Euler–Rayleigh sums for a confined well in three dimensions

(a) A particle in three dimensions is kept in r < 1, with ψ = 0 at r = 1. It has H = p² − λv, with ħ = 1 and v = 3 − r². Enclose the coupling λ₁ above which it has a negative level with angular momentum ℓ = 1. Also bound the next such coupling λ₂ with the same symmetry.
(b) As in (a), with v = 3 − r³.

Bounds are rounded outwards (lower ones down, upper ones up). Gaps and percentages come from the rounded numbers as printed.

(a) Writing ψ = rYf(r), with Y a spherical harmonic, makes f a radial function in 5 dimensions, with ∇²f = f″ + 4f′/r and weight r⁴. The wall sets f(1) = 0. The regular solution of −∇²f = λvf is Σ(−λ)ᵏfₖ, with f₀ = 1, and each rⁿ in vfₖ puts rⁿ⁺²/((n + 2)(n + 5)) into fₖ₊₁. With cₖ = fₖ(1), Σ(−λ)ᵏcₖ is entire of order ½ and equals Π(1 − λ/λⱼ). Newton's identities give sₖ = Σλⱼ⁻ᵏ, and sₖ^(−1/k) < λ₁ < sₖ₋₁/sₖ.

Order 1:
  f₁ = 3r²/10 − r⁴/28
  c₁ = 3/10 − 1/28 = 37/140
  s₁ = c₁ = 37/140
so λ₁ ≥ 3.78.

Order 2:
  f₂ = 9r⁴/280 − 19r⁶/2520 + r⁸/2464
  c₂ = 9/280 − 19/2520 + 1/2464 = 2773/110880
  s₂ = c₁s₁ − 2c₂ = 1369/19600 − 2773/55440 = 9619/485100
so λ₁ ≥ 7.1 and λ₁ ≤ 13.33.

Order 3:
  f₃ = r⁶/560 − 23r⁸/36960 + 971r¹⁰/14414400 − r¹²/443520
  c₃ = 1/560 − 23/36960 + 971/14414400 − 1/443520 = 35417/28828800
  s₃ = c₁s₂ − c₂s₁ + 3c₃ = 355903/67914000 − 102601/15523200 + 35417/9609600 = 170437/73573500
so λ₁ ≥ 7.55 and λ₁ ≤ 8.56.

So 7.55 ≤ λ₁ ≤ 8.56, a gap of 13% of λ₁ itself. Numerically (uncertified) λ₁ ≈ 7.672. On the same scale the lower bounds 3.78, 7.10 and 7.55 miss it by 51%, 7.5% and 1.6%, and the upper bounds 13.33 and 8.56 by 74% and 12%.

Removing the first term from s₂, which works best, gives λ₂ ≥ (9619/485100 − 1/8.56²)^(−1/2) ≥ 12.7, against about 22.5 (uncertified).

(b) Order 1:
  f₁ = 3r²/10 − r⁵/40
  c₁ = 3/10 − 1/40 = 11/40
  s₁ = c₁ = 11/40
so λ₁ ≥ 3.63.

Order 2:
  f₂ = 9r⁴/280 − 3r⁷/560 + r¹⁰/5200
  c₂ = 9/280 − 3/560 + 1/5200 = 491/18200
  s₂ = c₁s₁ − 2c₂ = 121/1600 − 491/9100 = 631/29120
so λ₁ ≥ 6.79 and λ₁ ≤ 12.7.

Order 3:
  f₃ = r⁶/560 − r⁹/2240 + 3r¹²/91000 − r¹⁵/1404000
  c₃ = 1/560 − 1/2240 + 3/91000 − 1/1404000 = 26959/19656000
  s₃ = c₁s₂ − c₂s₁ + 3c₃ = 6941/1164800 − 5401/728000 + 26959/6552000 = 27829/10483200
so λ₁ ≥ 7.22 and λ₁ ≤ 8.17.

So 7.22 ≤ λ₁ ≤ 8.17, a gap of 13% of λ₁ itself. Numerically (uncertified) λ₁ ≈ 7.328. On the same scale the lower bounds 3.63, 6.79 and 7.22 miss it by 50%, 7.3% and 1.5%, and the upper bounds 12.70 and 8.17 by 73% and 11%.

Removing the first term from s₂, which works best, gives λ₂ ≥ (631/29120 − 1/8.17²)^(−1/2) ≥ 12.2, against about 21.7 (uncertified).